Moment hierarchy for the spin-1 Heisenberg model on the doubly decorated tungsten carbide net, J = (0.6, −1)

Spins 1 sit on the infinite tungsten carbide net with two extra sites in a row on every bond. Its 3D cell has 14 sites (A1, A2, B1 to B12), and B7(0,−1,−1) is B7 shifted by (0,−1,−1) cells. Each cell's 18 bonds form two symmetry classes:
class 1, J₁ = 0.6: A1–B1, A1–B2, A1–B4, A1–B5, A1–B8, A1–B12, A2–B3, A2–B6, A2–B7(0,−1,−1), A2–B9, A2–B10, A2–B11 (making six-arm stars)
class 2, J₂ = −1: B1–B7, B2–B3, B4–B11(0,0,1), B5–B6(−1,0,0), B8–B10(−1,0,1), B9–B12(0,−1,0) (making dimers)
H = Σ J Sᵢ·Sⱼ counts each bond once, with ħ = 1. Bound the ground-state energy per site, e.

Bounds and proved ranges are rounded outwards (lower ends down, upper ends up). Gaps and percentages come from the printed numbers.

Let c₁, c₂ be the means of ⟨S·S⟩ over each class. Then e = (18/35)c₁ − (3/7)c₂. Squares give a first bound. Their four-spin terms cancel by S×S = iS, and an unbonded pair is given its extreme S·S.
Let S be A1's spin, and L₁ the sum over B1, B2, B4, B5, B8, B12. For U = −7S − L₁ + iS×L₁ and V = 7 + S·L₁,
  0 ≤ U†·U + V² = 147 + 39S·L₁ + 3L₁².
On average S·L₁ = 6c₁ and L₁² ≤ 42, so 234c₁ ≥ −273.
Multiplying by 0.002198 gives e ≥ −0.60006 + R, with the remainder R = −0.00005 c₁ − 0.42858 c₂ (rounded away from zero). Since c₁ ≤ 1 and c₂ ≤ 1, R ≥ −0.42863. So e ≥ −1.0287.

Any state bounds e from above. These repeat a unit along the given cell vectors, perhaps with commuting or disjoint gates on top, so that interval arithmetic can evaluate them on the infinite lattice.
optimized unit | repeated by | e ≤
14 unentangled spins | (1,0,0) (0,1,0) (0,0,1) | −0.9428
14 spins with 18 commuting gates exp(−iθSᶻSᶻ), one a bond, in local axes | (1,0,0) (0,1,0) (0,0,1) | −1.0059
two 7-site clusters | (1,0,0) (0,1,0) (0,0,1) | −1.0100
four 7-site clusters joined by four 3-site and eight 2-site gates | (1,0,0) (0,1,0) (0,0,2) | −1.0110

The matrix ⟨P†Q⟩ over any list of operators is positive semidefinite in every state. A ground state averaged over symmetries keeps its energy, so entries can be equated under translations and 24 point operations, and many vanish or coincide by spin symmetries and time reversal. Optimizing over the remaining entries, or moments, is a semidefinite program, whose dual certificate is verified in interval arithmetic. Lists are centred on A1 and B1, with 1 included, and reach is the sum of an operator's sites' distances from the centre, in bonds. For example, with A1, B1, B2 as sites 0 to 2, the matrix's real part, summed over components, includes
P \ Q | S₀ | S₁ | S₂ | iS₀×S₁ | iS₀×S₂
S₀ | 2 | c₁ | c₁ | −c₁ | −c₁
S₁ | c₁ | 2 | ⟨S₁·S₂⟩ | c₁ | 0
S₂ | c₁ | ⟨S₁·S₂⟩ | 2 | 0 | c₁
iS₀×S₁ | −c₁ | c₁ | 0 | 4 − c₁ − ⟨(S₀·S₁)²⟩ | 2⟨S₁·S₂⟩ − Re⟨(S₀·S₁)(S₀·S₂)⟩
iS₀×S₂ | −c₁ | 0 | c₁ | 2⟨S₁·S₂⟩ − Re⟨(S₀·S₁)(S₀·S₂)⟩ | 4 − c₁ − ⟨(S₀·S₂)²⟩

rung | operators added (how many at each centre) | moments | e ≥ | relative gap to −1.0110 | uncertified c₁, c₂ | seconds
1 | Sᵢ to reach 1 (7+3) | 6 | −1.8858 | 87% | −2.00, 2.00 | <0.1
2 | Sᵢ to reach 5 (79+59) | 163 | −1.8858 | 87% | −2.00, 2.00 | <0.1
3 | Sᵢ·Sⱼ on bonds to reach 7 (48+28) | 263 | −1.8858 | 87% | −2.00, 2.00 | 0.1
4 | Sᵢ×Sⱼ on bonds to reach 7 (48+28) | 451 | −1.0695 | 5.8% | −1.26, 0.99 | 0.4
5 | rank-2 SᵢSⱼ on bonds to reach 7 (48+28) | 451 | −1.0695 | 5.8% | −1.26, 0.99 | 0.6
6 | products of spins two steps apart to reach 2 (63+21) | 788 | −1.0173 | 0.62% | −1.16, 0.98 | 1
7 | three-spin products to reach 3 (84+28) | 1314 | −1.0134 | 0.24% | −1.16, 0.98 | 3
8 | Sᵢ to reach 6 (99+105); Sᵢ·Sⱼ on bonds to reach 9 (78+58); Sᵢ×Sⱼ on bonds to reach 11 (108+108); rank-2 SᵢSⱼ on bonds to reach 9 (78+58); products of spins two steps apart to reach 6 (171+141) | 4235 | −1.0133 | 0.23% | −1.16, 0.98 | 60
Rank 2 is the symmetric traceless part of the tensor product, and pairs two steps apart get all three products. Three-spin products live on connected triples, as Sᵢ(Sⱼ·Sₖ) and Sᵢ·(Sⱼ×Sₖ). The levels of a six-arm star require 6c₁ ≥ −7, but rungs 1, 2, 3, 4 and 5 have −12.00, −12.00, −12.00, −7.56 and −7.56. Rung 6 has −6.96.

Starting from rung 7's −1.0134, each group of operators is either dropped or extended by one shell, and the extensions' gains were used to choose rung 8:
operators | e ≥ if dropped | next reach (how many) | moments | e ≥ if extended
Sᵢ | −1.0313 | 6 (99+105) | 1683 | −1.0134
Sᵢ·Sⱼ on bonds | −1.0157 | 9 (78+58) | 1478 | −1.0134
Sᵢ×Sⱼ on bonds | −1.0632 | 9 (78+58) | 1640 | −1.0134
rank-2 SᵢSⱼ on bonds | −1.0134 | 9 (78+58) | 1804 | −1.0134
products of spins two steps apart | −1.0141 | 4 (81+81) | 1683 | −1.0133
three-spin products | −1.0173 | 5 (84+68) | 1434 | −1.0134
Dropping Sᵢ×Sⱼ on bonds costs most, 0.0498 or 2075% of that rung's gap. Adding products of spins two steps apart gained 0.0522 at first, but only 0.0007 of that is lost by dropping them now.

Rung 8 raises the −1.0287 worked out above to −1.0133, with a separate certificate that isn't printed. So −1.0133 ≤ e ≤ −1.0110, which is 0.0682 to 0.0705 below the unentangled state's −0.9428. Quantum Monte Carlo on 896 sites at temperature 1/20 gives an uncertified −1.0125 ± 0.0002. Minimizing and maximizing a mean under rung 7 and e ≤ −1.0110 bounds it too.
symmetry-averaged mean | rung 8, uncertified | best trial state | proved range
c₁ | −1.156 | −1.158 | −1.165 to −1.142
c₂ | 0.977 | 0.969 | 0.961 to 0.988
S·S on A1–B3 (2 steps) | −0.924 | not run | −0.977 to −0.865
S·S on A1–A2 (3 steps) | 0.803 | not run | 0.680 to 0.913
S·S on A1–B6 (4 steps) | −0.876 | not run | −0.967 to −0.762
S·S on A1–B11 (4 steps) | −0.876 | not run | −0.983 to −0.734

At other values of the spin S, rung 7 and a state with commuting gates, its repeating unit and angles chosen afresh for each row, give these bounds, beside the rung's uncertified means, all divided by S²:
S | e/S² ≥ | e/S² ≤ | relative gap | c₁ | c₂ | S·S on A1–B3
1/2 | −1.0869 | −1.0774 | 0.88% | −1.32 | 0.96 | −0.86
3/2 | −0.9895 | −0.9840 | 0.56% | −1.10 | 0.98 | −0.95
2 | −0.9777 | −0.9734 | 0.44% | −1.08 | 0.99 | −0.96
5/2 | −0.9707 | −0.9671 | 0.37% | −1.06 | 0.99 | −0.97
3 | −0.9660 | −0.9630 | 0.31% | −1.05 | 0.99 | −0.97